The best shape of cluster for the Hubbard model with exchange on the diamond chain with flux π at n = 1

Spin-½ electrons move on an infinite one-dimensional lattice with sites A, B and C in each cell. Each cell's bonds, with the far end's cell offset in brackets, are A–B, A–C, B–A(1), with t = 1; C–A(1), with t = −1. Coordination numbers are 4 for A, and 2 for B and C.

  H = Σ_bonds [−t T_ij + J S_i·S_j] + Σ_sites (U/2) q_i²,

with T_ij = Σ_σ (c†_iσ c_jσ + h.c.), q_i = n_i − 1 and S_i the spin at i. Here J = −0.4 and U = 10. There is n = 1 electron per site, and e is the ground-state energy per site.

Which of these clusters of six sites gives the highest lower bound on e? Sites are named by position, so B1 is site B of cell 1.
  (a) A0 B0 A1 B1 A2 B2
  (b) B0 C0 A1 B1 A2 B2
  (c) A0 B0 C0 A1 B1 A2
  (d) B0 A1 B1 C1 A2 B2
  (e) A0 B0 C0 A1 B1 C1

Bounds are rounded outwards (lower ones down, upper ones up). Gaps come from the printed numbers.

Averaging a ground state over the lattice's symmetries keeps its energy and gives equivalent terms equal means. The equivalent sites are B ~ C. Symmetries may change signs of c, so within a type a hopping on a bond of opposite t counts with a minus sign. So if a cluster operator h has the same total coefficient, for each type of term, as one cell of H, then 3e = ⟨h⟩, which is at least the lowest level λ of h over all sectors of particle number and Sᶻ. Particle–hole symmetry makes a chemical potential unnecessary. A cluster's means refer to the lowest state of h, or to a mixture if there are several. A cell has four bonds, so with the sites numbered as listed, equal weights are:
cluster | bonds | shape | weight of a bond | of a site (A, B)
(a) | 12 23 34 45 56 | path | 4/5 | 1/3, 2/3
(b) | 13 23 34 45 56 | tree | 4/5 | 1/2, 1/2
(c) | 12 13 24 34 45 56 | 4-ring, two dangling sites | 2/3 | 1/3, 2/3
(d) | 12 23 24 35 45 56 | 4-ring, two dangling sites | 2/3 | 1/2, 1/2
(e) | 12 13 24 34 45 46 | 4-ring, two dangling sites | 2/3 | 1/2, 1/2

Upper bounds come from trial states. Uncorrelated sites, filled at random so as to minimize just the on-site terms, have energy 0. A Hartree–Fock state (local spins up to 0.48, a net spin of 0.17 per site) gives e ≤ −0.1386. Matrix-product states of bond dimension 16 and 40 give e ≤ −0.1527 and −0.1533, the last with Sᶻ = 1/2 per cell. A gap is the distance from a lower bound to −0.1533, relative to the energy 0.1533 gained over the uncorrelated sites.

N lists the particle numbers in one optimal mixture, with uncertified probabilities.
cluster | equal weights | optimized weights | gap | N | seconds
(a) | −0.3587 | −0.2693 | 76% | 6 | 0.8
(b) | −0.3390 | −0.2315 | 51% | 5 (0.015), 6 (0.970), 7 (0.015) | 0.8
(c) | −0.2905 | −0.2096 | 37% | 5 (0.016), 6 (0.968), 7 (0.016) | 1
(d) | −0.2717 | −0.2113 | 38% | 6 | 1
(e) | −0.2727 | −0.1788 | 17% | 5 (0.005), 6 (0.989), 7 (0.006) | 0.5

Cluster (e) is best after optimization, while with equal weights (d) is best. Here a cluster with more bonds always gives the better optimized bound. Reweighting helps (b) most, by 0.1075.

The weights of (a) round to
  h = −0.52 T_12 − 1.05 T_23 − 1.3 T_34 − 0.95 T_45 − 0.18 T_56 − 0.18 S_1·S_2 − 0.37 S_2·S_3 − 0.52 S_3·S_4 − 0.43 S_4·S_5 − 0.1 S_5·S_6 − 0.02 q_1² + 3.75 q_3² + 1.27 q_5² + 3.96 q_2² + 5.91 q_4² + 0.13 q_6².
With 0, 1, 2, … electrons the lowest levels are about 15.00, 8.27, 3.51, 0.57, −0.67, −0.799, −0.808, −0.799, −0.67, 0.57, 3.51, 8.27, 15.00. The proved minimum gives e ≥ −0.8080/3 ≥ −0.2694. A separate certificate, not shown, has less rounded coefficients, and its own minimum over all particle numbers gives −0.2693.

The weights of (c) round to
  h = −0.32 T_12 − 0.33 T_13 − 0.88 T_24 + 0.88 T_34 − 1.09 T_45 − 0.5 T_56 − 0.17 S_1·S_2 − 0.17 S_1·S_3 − 0.3 S_2·S_4 − 0.31 S_3·S_4 − 0.39 S_4·S_5 − 0.26 S_5·S_6 + 0.24 q_1² + 4.76 q_4² + 2.85 q_2² + 2.85 q_3² + 4.3 q_5².
The levels are about 15.00, 9.02, 4.84, 1.93, −0.40, −0.626, −0.630, −0.626, −0.40, 1.93, 4.84, 9.02, 15.00. The proved minimum gives e ≥ −0.6300/3 = −0.2100. A separate certificate with less rounded coefficients gives −0.2096.

For (e), h is the sum over rows of the coefficient times the average of the operators.
operators | equal share | mean at equal shares (uncertified) | optimized coefficient, rounded
T_ij, total −4:
  T_12 | 1/6 | 0.82 | −0.44
  T_13 | 1/6 | 0.82 | −0.43
  T_24 | 1/6 | 0.77 | −1.02
  −T_34 | 1/6 | 0.77 | −1.02
  T_45, T_46 | 1/3 | 0.48 | −1.09
q_i² on A, total 5:
  q_1² | 1/2 | 0.11 | −0.01
  q_4² | 1/2 | 0.16 | 5.01
q_i² on B and C, total 10:
  q_2² | 1/4 | 0.11 | 4.4
  q_3² | 1/4 | 0.11 | 4.4
  q_5², q_6² | 1/2 | 0.03 | 1.2
S_i·S_j, total −1.6:
  S_1·S_2 | 1/6 | −0.43 | −0.22
  S_1·S_3 | 1/6 | −0.43 | −0.22
  S_2·S_4 | 1/6 | −0.35 | −0.42
  S_3·S_4 | 1/6 | −0.35 | −0.42
  S_4·S_5, S_4·S_6 | 1/3 | −0.18 | −0.32
The levels are about 15.00, 8.76, 4.16, 0.69, −0.07, −0.539, −0.537, −0.539, −0.07, 0.69, 4.16, 8.76, 15.00. The proved minimum gives e ≥ −0.5388/3 = −0.1796. A separate certificate with less rounded coefficients gives −0.1788. Equal weights let ⟨T_13⟩ exceed ⟨T_45⟩ by 0.34, and the optimum brings both to about 0.54.

The gap 0.0255 of (e) splits among the terms of H by the difference of their uncertified means (each T as on the first bond of its type):
term | coefficient per site | mean in the bound | in the best trial state | part of the gap
T_ij | −4/3 | 0.54488 | 0.49501 | 0.0665
q_i² on A | 5/3 | 0.11245 | 0.10047 | −0.0200
q_i² on B and C | 10/3 | 0.06236 | 0.05413 | −0.0274
S_i·S_j | −8/15 | −0.28597 | −0.29776 | 0.0063
These approximate parts add up to 0.0254.

Two shapes can share H, each adding its own λ. Pairing (e) with (a), (b), (c) or (d) gains nothing at this precision.

Result: −0.1788 ≤ e ≤ −0.1533, a gap of 17%. The lower bound comes from the separate certificate for cluster (e). The best mean-field energy found, −0.1386, is too high by 0.0147 to 0.0402.

With U and J set to zero, the optimized bounds become (a) −1.7778, (b) −1.5397, (c) −1.5397, (d) −1.5397 and (e) −1.3334, so the lead is unchanged.